Delsarte–Yudin bounds for 256 particles on the sphere S¹⁰ with the Gaussian core exp(−5r²)

N = 256 classical particles lie on the unit sphere in ℝ¹¹, and r is the chord between two. The energy E sums exp(−5r²) over all 32640 pairs, and E₀ is its minimum.

Bounds are rounded outwards (lower ones down, upper ones up). Gaps come from the printed bounds, and shares of the gap are rounded so that they add up.

With t = x·y = 1 − r²/2, a pair has f(t) = exp(10t − 10). The zonal polynomials of S¹⁰ are P₁ = t, P₂ = (11t² − 1)/10, P₃ = (13t³ − 3t)/10, P₄ = (65t⁴ − 26t² + 1)/40, P₅ = (17t⁵ − 10t³ + t)/8, P₆ = (323t⁶ − 255t⁴ + 45t² − 1)/112, … By the addition theorem, each structure factor S_k = 1 + (1/128) Σ_pairs P_k(t) is a sum of squares. For h = Σ c_k P_k,
E = 32768 c₀ − 128 h(1) + Σ_pairs (f − h) + 128 Σ_(k≥1) c_k S_k,
so E₀ ≥ 32768 c₀ − 128 h(1) if h ≤ f and c₁, c₂, … ≥ 0.

Where should h touch f? The uniform moments are ⟨t^j⟩ = 0, 1/11, 0, 3/143, 0, 1/143, … If S₁ to S_m vanished, a particle's 255 partners would have Σ t^j = 256⟨t^j⟩ − 1 = −1, 245/11, −1, 625/143, −1, 113/143, … up to j = m. Rule m, the Gauss or Radau quadrature for these sums, puts w partners at each root t of a polynomial. As f's derivatives are nonnegative, its Hermite interpolant there is an h ≤ f. Each has c_k ≥ 0, and proves E₀ ≥ 128 Σ w f. The last column is the rule's own 1 + Σ w P_(m+1)(t), which no real configuration can make negative. All entries are calculated from the unrounded t and w.
m | polynomial | t (w) | f(t) | lower bound | S_(m+1)
1 | 255t + 1 | −0.004 (255) | 4.365×10⁻⁵ | 1.4 | −24
2 | (t + 1)(1397t − 117) | −1 (20.63), 0.084 (234.37) | 2.061×10⁻⁹, 0.0001049 | 3.1 | −25
3 | 1342t² + 55t − 117 | −0.316 (120.36), 0.275 (134.64) | 1.917×10⁻⁶, 0.0007136 | 12.32 | −3.9
4 | (t + 1)(1521t² − 124t − 117) | −1 (2.73), −0.240 (141.4), 0.321 (110.87) | 2.061×10⁻⁹, 4.136×10⁻⁶, 0.001126 | 16.05 | −3.1
5 | 2327t³ + 715t² − 427t − 55 | −0.560 (28.52), −0.115 (141.49), 0.367 (85) | 1.684×10⁻⁷, 1.438×10⁻⁵, 0.001789 | 19.71 | 0.85
At m = 6 the rule needs w = −1.7 at t = −1. Rule 5 has S₇ = 2.4, S₈ = 1.2, S₉ = 0.11, S₁₀ = 0.94, S₁₁ = 1.4, and nothing negative up to k = 20, so by duality those degrees add nothing.

For an explicit h of degree 5, round the nodes to −0.6, −0.6, −0.1, −0.1, 0.4, 0.4 (doubled where h is tangent). Calculated unrounded and shown to 6 decimals (or to one digit where that would give 0), f's divided differences are
order 0: 1×10⁻⁷, 1×10⁻⁷, 0.000017, 0.000017, 0.002479, 0.002479
order 1: 0.000001, 0.000033, 0.000167, 0.004924, 0.024788
order 2: 0.000064, 0.000268, 0.009514, 0.039727
order 3: 0.000407, 0.009246, 0.060425
order 4: 0.008839, 0.051179
order 5: 0.04234
h = 1×10⁻⁷ + 0.000001(t + 0.6) + 0.000064(t + 0.6)² + 0.000407(t + 0.6)²(t + 0.1) + 0.008839(t + 0.6)²(t + 0.1)² + 0.04234(t + 0.6)²(t + 0.1)²(t − 0.4)
= 0.000009 − 0.000254t − 0.000789t² + 0.014899t³ + 0.051179t⁴ + 0.04234t⁵
= 0.001011 + 0.006441 P₁ + 0.017893 P₂ + 0.030619 P₃ + 0.031495 P₄ + 0.019924 P₅.
Here f − h = (t + 0.6)²(t + 0.1)²(t − 0.4)² f⁽⁶⁾(ξ)/720 ≥ 0, h(1) = 0.10738 and E₀ ≥ 19.3.

The best of 118 numerical descents has, numerically, 256 inequivalent sites, with t from −0.845 to 0.521. Its verified energy gives 19.71 ≤ E₀ ≤ 22.18. Relative to the upper bound, the gap is 94% at degree 1, 86% at 2, 44% at 3, 28% at 4 and 11% at 5.

Of the remaining gap of 2.47, Σ (f − h) supplies 82.1% (all shares are uncertified, and from unrounded values). Here the trial's pairs are assigned to the relaxed optimum's nearest shell in t:
r | partners, relaxed | partners, trial | share of gap
1.125 | 85.0 | 88.11 | 52.3%
1.493 | 141 | 136.82 | 18.2%
1.766 | 28.5 | 30.07 | 11.6%
The S_k supply 17.9%. Forbidding P_k at degree 5 adds the last column to the relative gap. A 0 means zero within the solvers' tolerance.
k | c_k | relaxed S_k | trial S_k | share of gap | loss
1 | 0.00597 | 0 | 2.4×10⁻⁵ | under 0.1% | 89%
2 | 0.0162 | 0 | 0.0010 | 0.1% | 82%
3 | 0.0272 | 0 | 0.0039 | 0.6% | 72%
4 | 0.0266 | 0 | 0.019 | 2.6% | 33%
5 | 0.0170 | 0 | 0.17 | 14.6% | 17%